Heat-bath dynamics of sequences of 3 letters with forbidden neighbours

Each site of an infinite chain holds one of a, b, c. There may be no string bb or ca. All allowed configurations have equal weight. At rate 1 each site is redrawn given all the others. Bound the generator's gap Δ in equilibrium.

All bounds are rounded outwards (lower ones down, upper ones up). The percentage width comes from the printed bounds, as does the percentage after “at least”, which is rounded down.

Minus the generator is H = Σhᵢ, with projectors hᵢ = 1 − (conditional average over site i). In each context, with a dot for that site, the odds of a:b:c are
1:1:0 in a·a
1:0:1 in a·b b·b b·c
1:1:1 in a·c
0:1:1 in c·c
Elsewhere its value is forced.
The moves connect all fillings of 4 or more sites, so only constants are invariant.

Path coupling gives Δ ≥ κ if a one-site difference between two copies always heals faster, by κ, than it spreads. The same update rule extends to forbidden configurations, so the copies may pass through those. The difference heals at rate 1, and spreads at the total variation by which it shifts a neighbour's law. When the site beyond is a, b, c, that is:
difference | left | right | worst total
a/b | 1/2, 1/2, 1 | 1/2, 0, 1/3 | 3/2
a/c | 1/3, 1/2, 1/2 | 1/2, 1/2, 1/3 | 1
b/c | 1/3, 0, 1/2 | 1, 1/2, 1/2 | 3/2
So κ = 1 − 3/2 = −1/2, which fails.

On 2 free sites (in parentheses) between fixed ones, the nonzero blocks of H are
a(aa,ab,ba,cb)a (and 1 more with this spectrum): [[2,−1,−1,0], [−1,2,0,−1], [−1,0,1,0], [0,−1,0,1]]/2, characteristic polynomial x(x − 1)(2x² − 4x + 1), eigenvalues 0, (2 − √2)/2, 1, (2 + √2)/2
a(aa,ac,ba,bc,cc)b (and 1 more with this spectrum): [[6,−3,−3,0,0], [−3,7,0,−2,−2], [−3,0,6,−3,0], [0,−2,−3,7,−2], [0,−2,0,−2,4]]/6, characteristic polynomial x(x − 1)(x − 2)(6x² − 12x + 5), eigenvalues 0, (6 − √6)/6, 1, (6 + √6)/6, 2
a(aa,ab,ac,ba,bc,cb,cc)c: [[7,−2,−2,−3,0,0,0], [−2,7,−2,0,0,−3,0], [−2,−2,8,0,−2,0,−2], [−3,0,0,6,−3,0,0], [0,0,−2,−3,7,0,−2], [0,−3,0,0,0,6,−3], [0,0,−2,0,−2,−3,7]]/6, eigenvalues 0, 1/2, 5/6, 7/6, 3/2, …
b(aa,ab,cb)a (and 2 more with this spectrum): [[1,−1,0], [−1,2,−1], [0,−1,1]]/2, eigenvalues 0, 1/2, 3/2

A short certificate, checked exactly, is M = 0.17{h₁,h₂} + 0.33{h₂,h₃} + 0.33{h₃,h₄} + 0.17{h₄,h₅} + 0.3{h₁,h₃} + 0.4{h₂,h₄} + 0.3{h₃,h₅} + 0.5{h₁,h₄} + 0.5{h₂,h₅} + {h₁,h₅} + ΣᵢΣ_P aᵢ(P) Pᵢ ≥ 0, where h = ΣP, with one projector P for each context:
context | a₁, a₂, a₃, a₄, a₅ | 1 − Σa
a·a | 0.03, 0.2, 0.3, 0.3, 0.11 | 0.06
a·b | 0.07, 0.23, 0.35, 0.25, 0.04 | 0.06
a·c | 0.1, 0.25, 0.2, 0.25, 0.14 | 0.06
b·b | 0.07, 0.19, 0.4, 0.2, 0.08 | 0.06
b·c | 0.05, 0.25, 0.35, 0.23, 0.06 | 0.06
c·c | 0.1, 0.3, 0.32, 0.2, 0.02 | 0.06
The anticommutators have total weight 1 at each distance up to 4, as in H², and farther terms commute and have products ≥ 0. So the translates of M add up to at most H² − 0.06H, and Δ ≥ 0.06.

The transfer matrix on a, b, c is [[1,1,1], [1,0,1], [0,1,1]]. From x³ − 2x² − x + 1 = 0 its top eigenvalue is 2.247, with left vector (1, 1.247, 1.802) and right (1, 0.6920, 0.5550). Unrounded, these give P(aa) = 0.155, P(ab) = 0.108, P(ac) = 0.086, P(ba) = 0.194, P(bc) = 0.108, P(cb) = 0.194, P(cc) = 0.155.

Upper bounds. A test function Σₓe^(ikx)uₓ gives Δ ≤ f/S, its Dirichlet form over its variance, per site. Below, [w] is 1 where the string w occurs and 0 elsewhere. For u = [b] at k = π, f sums probability × rate × |change|² over one direction of each move that contributes: a(b→a)a 0.0692 × 1/2 × 1; a(b→a)c 0.0384 × 1/3 × 1; a(c→b)c 0.0384 × 1/3 × 1; c(c→b)c 0.0692 × 1/2 × 1. S is the Fourier sum of the covariances at all distances, and both come from unrounded values. The best few distinct bounds from each length of string, with k the best multiple of π/2 or π/3 for each u:
u | mean | covariance at distance 0, 1, … | k | S | f | Δ ≤
[a] | 0.349 | 0.227, 0.0334, 0.0164 | 0 | 0.332 | 0.138 | 0.416
[b] | 0.301 | 0.211, −0.0909, 0.0285 | π | 0.483 | 0.0948 | 0.197
[a] − [b] | 0.0479 | 0.648, −0.148, 0.0735 | π | 1.161 | 0.3275 | 0.283
[a] − [c] | 0 | 0.699, 0.225, 0.0369 | 0 | 1.26 | 0.457 | 0.363
[aa] | 0.155 | 0.131, 0.0450, 0.00662 | 0 | 0.242 | 0.188 | 0.777
[ba] | 0.194 | 0.156, −0.0376, 0.000818 | π | 0.242 | 0.0884 | 0.366
[baa] | 0.0863 | 0.0788, −0.00744, −0.00744 | π | 0.0768 | 0.0450 | 0.586
[cba] | 0.125 | 0.109, −0.0155, −0.0155 | π | 0.117 | 0.0445 | 0.381
Optimizing u on 2, 3, 4, 5, 6 sites (4, 9, 20, 45, 101 parameters, 0.09 s) gives Δ ≤ 0.141, 0.1095, 0.1060, 0.10563, 0.10561 at k = π.

Lower bounds. Let εₘ be the least nonzero level of m consecutive terms with the worst fixed boundary. Terms more than 1 apart commute, so their products are ≥ 0, and ‖h‖ ≤ 1. Squaring the block and adding its translates, as Knabe did, then gives Δ ≥ (mεₘ − 1)/(m − 1), which no length below makes positive. More flexibly, a semidefinite program makes Σᵢⱼhᵢhⱼ/(m − |i − j|) − γΣhᵢ/m + Y⊗1 − 1⊗Y ≥ 0 on the block, where Y acts on the excited states of m − 1 terms, within each class of strings that they connect. Over all translates Y cancels and only distant products are missing, so H² ≥ γH and Δ ≥ γ.
m | largest matrix | εₘ ≥ | that boundary | unknowns in Y | γ | seconds
2 | 7 | 0.2928 | a…a | 8 | fails (≈ −0.31) | 0.02
3 | 16 | 0.1339 | b…a | 62 | 0.00920 | 0.05
4 | 36 | 0.0405 | c…a | 366 | 0.0642 | 0.1
5 | 81 | 0.0536 | c…a | 1983 | 0.10475 | 2
6 | 182 | 0.0640 | c…a | – | not run | 0.08
7 | 409 | 0.0686 | c…a | – | not run | 0.4

What mattered at m = 5. Each version of that inequality is limited by a worst block state (uncertified), whose products at distance 0, 1, … add up to about the best γ, in units of its energy. With Y = 0 it has 8, 26, 32, 26, 8% of its energy on successive terms, whereas Y forces equal shares.
version | % of its energy in the leading contexts | products by distance | γ
Y = 0 | a·a: 25.2, c·c: 25.2, a·b: 24.3, b·c: 24.3, the rest: 1.0 | 1.000, −1.209, 0.036, 0.006, 0.001 | none
no products beyond distance 1 | a·a: 30, c·c: 30, a·b: 14, b·c: 14, the rest: 12 | 1.000, −1.015 | none
full | a·a: 28.5, c·c: 28.5, a·b: 15.9, b·c: 15.9, the rest: 11.2 | 1.000, −0.979, 0.067, 0.015, 0.002 | 0.10475

So 0.10475 ≤ Δ ≤ 0.10561, a width of 0.81% of the upper bound. The level ε₇ ≤ 0.0687, with 6.6, 17.0, 17.9, 17.0, 17.9, 17.0, 6.6% of its energy on successive terms, lies at least 34% below Δ: the ends put it inside the bulk gap.